Proving Temple's hypothesis for ¹Σg⁺, ³Σu⁺ and ¹Σu⁺ in two electrons on four charges 1/2 (line, R = 3 bohr)

Two electrons move in the continuum around fixed point charges: X(1), X(2), X(3) and X(4) lie on a line in that order, with spacing R, where R = 3. In atomic units Ĥ = h₁ + h₂ + 1/r₁₂, with h = −∇²/2 − (1/2)/r_X(1) − (1/2)/r_X(2) − (1/2)/r_X(3) − (1/2)/r_X(4). Energies omit the Coulomb energy among the centres, 3·(1/4)/3 + 2·(1/4)/6 + (1/4)/9 ≈ 0.361. The point group is D∞h, of whose rotations about the z axis only multiples of 45° are used to sort the states. In each of the sectors ¹Σg⁺ (totally symmetric), ³Σu⁺ (transforming like z) and ¹Σu⁺, the levels are E₀ ≤ E₁ ≤ …, with each multiplet counted once. How much repulsion must a bound on E₁ keep for Temple's inequality to bound E₀?

Bounds are rounded outwards (lower ones and ρ down, upper ones up). Gaps and widths come from the printed numbers, and the gaps are rounded up.

For a normalized ψ of K symmetrized correlated Gaussians, λ = ⟨Ĥ⟩ is an upper bound and r = (Ĥ − λ)ψ is the residual. If λ < ρ ≤ E₁, then (Ĥ − E₀)(Ĥ − ρ) ≥ 0, which gives Temple's E₀ ≥ λ − ‖r‖²/(ρ − λ). Even with half its kinetic energy, h is certified to stay above −0.73. So with T the electrons' kinetic energy and any s > 0, Ĥ + c ≥ (T + s)/2 for c = 1.46 + s/2. Dividing the product by Ĥ + c discounts the residual's short wavelengths, and gives the weighted bound E₀ ≥ λ − μ(ρ + c)/(ρ − λ) for a certified μ ≥ 2⟨r|(T + s)⁻¹|r⟩. Both norms are rounded up far enough to cover the rounding of λ.

The states of h below −0.09 are counted by the eigenvalues above 1 of its Birman–Schwinger kernel. Expanding that in 1540 Sturmians, with a bound on the rest, shows that eigenvalue number 32 is at most 0.98, so there are only 31: 6×σg + 5×σu + 4×πu + 2×πg + 2×δg + δu + φu. Gaussian orbitals |i⟩ approximate those, and σg + πg + σu more allow for correlation. Bounds on their residuals prove h ≥ Σ eᵢ|i⟩⟨i| − 0.09(1 − P), where P projects on all 35. These are the main ones used below, with their radius about the centre of charge, their mean inverse distance from each kind of centre (which shows where they sit) and their e:

orbital | √⟨r²⟩ | ⟨1/r_X(1)⟩ | ⟨1/r_X(2)⟩ | e
1σg | 2.86 | 0.26 | 0.49 | −0.5530
1σu | 4.11 | 0.34 | 0.36 | −0.4489
2σg | 5.09 | 0.34 | 0.28 | −0.3322
3σg | 6.5 | 0.16 | 0.20 | −0.2249
2σu | 6.5 | 0.23 | 0.28 | −0.2246
3σu | 8.4 | 0.19 | 0.15 | −0.1583
4σg | 10 | 0.14 | 0.14 | −0.1531
4σu | 12 | 0.11 | 0.13 | −0.1205
5σu | 15 | 0.10 | 0.09 | −0.0966

Without repulsion a configuration has its bare energy, the sum of its e. A state with an electron outside P is only known to lie above −0.5530 − 0.09 = −0.6430, a ceiling on every bound from these orbitals. Bazley's projection restores part of the repulsion: by Cauchy–Schwarz, 1/r₁₂ is at least the operator that is (Q r₁₂ Q)⁻¹ on a set Q of configurations and 0 elsewhere, so that replacement lowers every level. A bound is set either by an eigenvalue of the matrix inside Q or by something left outside. Q starts from the lowest two configurations. Each later step adds the lowest one outside if that holds the bound down, and otherwise the one that gains most at that step. The first few give a certificate: with their bare energies D on a diagonal and a rounded matrix M ≥ Q r₁₂ Q, completing squares in D + M⁻¹ − x leaves as many negative ones as there are eigenvalues below x. That is done with the exact M⁻¹ and shown rounded, without terms under 0.0005, and rounding M and x can leave it a little below the table's row for the same configurations. The conclusions use each table's last row, and not these short certificates. Each table also shows how far below λ the two bounds on E₀ fall with that ρ, rounded up.

¹Σg⁺ has 7·8/2 (σg⊗σg) + 6·7/2 (σu⊗σu) + 4·5/2 (πu⊗πu) + 3·4/2 (πg⊗πg) + 2·3/2 (δg⊗δg) + 1·2/2 (δu⊗δu) + 1·2/2 (φu⊗φu) = 70 configurations. With K = 256 (52 s), λ = −0.83644701, ‖r‖² = 0.000667, s = 0.2, c = 1.56 and μ = 2.96×10⁻⁷.

added to Q | its bare energy | ρ set by | ρ | ρ − λ | Temple gap | weighted gap
nothing |  | (1σu)² | −0.898 | −0.06155299 | no bound | no bound
(1σg)² | −0.5530 − 0.5530 = −1.1060 | 1σg 2σg | −0.886 | −0.04955299 | no bound | no bound
(1σu)² | −0.4489 − 0.4489 = −0.8978 | Q's matrix | −0.839 | −0.00255299 | no bound | no bound
1σg 2σg | −0.5530 − 0.3322 = −0.8852 | 1σg 3σg | −0.778 | 0.05844701 | 0.0115 | 0.00000397
1σg 3σg | −0.5530 − 0.2249 = −0.7779 | 1σg 4σg | −0.707 | 0.12944701 | 0.00516 | 0.00000196
1σg 4σg | −0.5530 − 0.1531 = −0.7061 | Q's matrix | −0.696 | 0.14044701 | 0.00475 | 0.00000183
(2σg)² | −0.3322 − 0.3322 = −0.6644 | Q's matrix | −0.695 | 0.14144701 | 0.00472 | 0.00000182
all 70 |  | Q's matrix | −0.690 | 0.14644701 | 0.00456 | 0.00000176

In this order it takes three configurations to lift ρ above λ. For the first three, with x = −0.695:

rows of M | rows of M⁻¹, to four decimals | diagonal of D + M⁻¹ − x
3.67  −0.99  1.01 | 0.2967  0.0436  −0.0454 | −0.1143
−0.99  5.16  −1.51 | 0.0436  0.2184  0.0555 | 0.0156
1.01  −1.51  5.15 | −0.0454  0.0555  0.2193 | 0.0291

The quadratic form is about −0.114(v₁ − 0.382v₂ + 0.397v₃)² + 0.0472(v₃ + 0.808v₂)² + 0.0015v₂². Outside Q nothing is below 1σg 3σg at −0.7779, so E₁ ≥ −0.7779.

³Σu⁺ has 7·6 (σg⊗σu) + 4·3 (πu⊗πg) + 2·1 (δg⊗δu) = 56 configurations. With K = 256 (44 s), λ = −0.81554212, ‖r‖² = 0.000565, s = 0.5, c = 1.71 and μ = 2.11×10⁻⁷.

added to Q | its bare energy | ρ set by | ρ | ρ − λ | Temple gap | weighted gap
nothing |  | 1σu 2σg | −0.782 | 0.03354212 | 0.0169 | 0.00000584
1σg 1σu | −0.5530 − 0.4489 = −1.0019 | 1σu 2σg | −0.782 | 0.03354212 | 0.0169 | 0.00000584
1σu 2σg | −0.4489 − 0.3322 = −0.7811 | 1σg 2σu | −0.778 | 0.03754212 | 0.0151 | 0.00000524
1σg 2σu | −0.5530 − 0.2246 = −0.7776 | 1σg 3σu | −0.712 | 0.10354212 | 0.00546 | 0.00000204
1σg 3σu | −0.5530 − 0.1583 = −0.7113 | 1σu 3σg | −0.674 | 0.14154212 | 0.00400 | 0.00000155
1σu 3σg | −0.4489 − 0.2249 = −0.6738 | 1σg 4σu | −0.674 | 0.14154212 | 0.00400 | 0.00000155
1σg 4σu | −0.5530 − 0.1205 = −0.6735 | 1σg 5σu | −0.650 | 0.16554212 | 0.00342 | 0.00000136
all 56 |  | ceiling | −0.643 | 0.17254212 | 0.00328 | 0.00000131

Dropping the repulsion already gives ρ > λ. For the first three, with x = −0.631:

rows of M | rows of M⁻¹, to four decimals | diagonal of D + M⁻¹ − x
5.56  −1.54  0.92 | 0.1943  0.0393  −0.0218 | −0.1766
−1.54  7.10  −0.94 | 0.0393  0.1515  0.0163 | 0.0014
0.92  −0.94  6.51 | −0.0218  0.0163  0.1590 | 0.0124

The quadratic form is about −0.177(v₁ − 0.222v₂ + 0.123v₃)² + 0.0151(v₃ + 0.759v₂)² + 0.0014v₂². Outside Q nothing is below 1σg 3σu at −0.7113, so E₁ ≥ −0.7113.

¹Σu⁺ has 7·6 (σg⊗σu) + 4·3 (πu⊗πg) + 2·1 (δg⊗δu) = 56 configurations. With K = 256 (46 s), λ = −0.72387420, ‖r‖² = 0.000807, s = 0.5, c = 1.71 and μ = 6.52×10⁻⁷.

added to Q | its bare energy | ρ set by | ρ | ρ − λ | Temple gap | weighted gap
nothing |  | 1σu 2σg | −0.782 | −0.05812580 | no bound | no bound
1σg 1σu | −0.5530 − 0.4489 = −1.0019 | 1σg 2σu | −0.778 | −0.05412580 | no bound | no bound
1σu 2σg | −0.4489 − 0.3322 = −0.7811 | Q's matrix | −0.724 | −0.00012580 | no bound | no bound
1σg 2σu | −0.5530 − 0.2246 = −0.7776 | 1σg 3σu | −0.712 | 0.01187420 | 0.0680 | 0.00005480
1σg 3σu | −0.5530 − 0.1583 = −0.7113 | 1σu 3σg | −0.674 | 0.04987420 | 0.0162 | 0.00001355
1σu 3σg | −0.4489 − 0.2249 = −0.6738 | 1σg 4σu | −0.674 | 0.04987420 | 0.0162 | 0.00001355
1σg 4σu | −0.5530 − 0.1205 = −0.6735 | 1σg 5σu | −0.650 | 0.07387420 | 0.0110 | 0.00000936
all 56 |  | ceiling | −0.643 | 0.08087420 | 0.00998 | 0.00000861

In this order it takes three configurations to lift ρ above λ. For the first three, with x = −0.595:

rows of M | rows of M⁻¹, to four decimals | diagonal of D + M⁻¹ − x
3.58  −0.60  1.20 | 0.3008  0.0251  −0.0516 | −0.1061
−0.60  4.51  −1.30 | 0.0251  0.2377  0.0438 | 0.0516
1.20  −1.30  6.36 | −0.0516  0.0438  0.1759 | −0.0067

The quadratic form is about −0.106(v₁ − 0.237v₂ + 0.487v₃)² + 0.0576(v₂ + 0.549v₃)² + 0.0011v₃². Outside Q nothing is below 1σg 3σu at −0.7113, so E₁ ≥ −0.7113.

Below, E₀ is enclosed by λ and the smallest gap. Separate Ritz calculations bound E₁ from above. The width of E₀'s enclosure is given relative to the ionization energy (the ion's ground energy, from a separate trial function, less this level's upper bound: −0.553 + 0.836 = 0.283 for ¹Σg⁺, −0.553 + 0.815 = 0.262 for ³Σu⁺, −0.553 + 0.723 = 0.170 for ¹Σu⁺).

sector | leading configurations of E₀ → E₁ (uncertified) | E₀ | width | E₁ | E₁ − E₀
¹Σg⁺ | (1σg)² (68%) → (1σu)² (34%) | [−0.83644877, −0.83644701] | 0.00062% | [−0.69, −0.683] | [0.146, 0.154]
³Σu⁺ | 1σg 1σu (91%) → not identified | [−0.81554343, −0.81554212] | 0.00050% | [−0.643, −0.628] | [0.172, 0.188]
¹Σu⁺ | 1σg 1σu (67%) → not identified | [−0.72388281, −0.72387420] | 0.0051% | [−0.643, −0.616] | [0.080, 0.108]

The second Ritz value of ψ's Gaussians, −0.626 in ³Σu⁺, is above E₁ and would be a false ρ. The lowest triplet is ³Σu⁺, as the same methods give ³Σg⁺ ≥ −0.7017, ³Πu ≥ −0.6586 and at least −0.6430 in every other sector.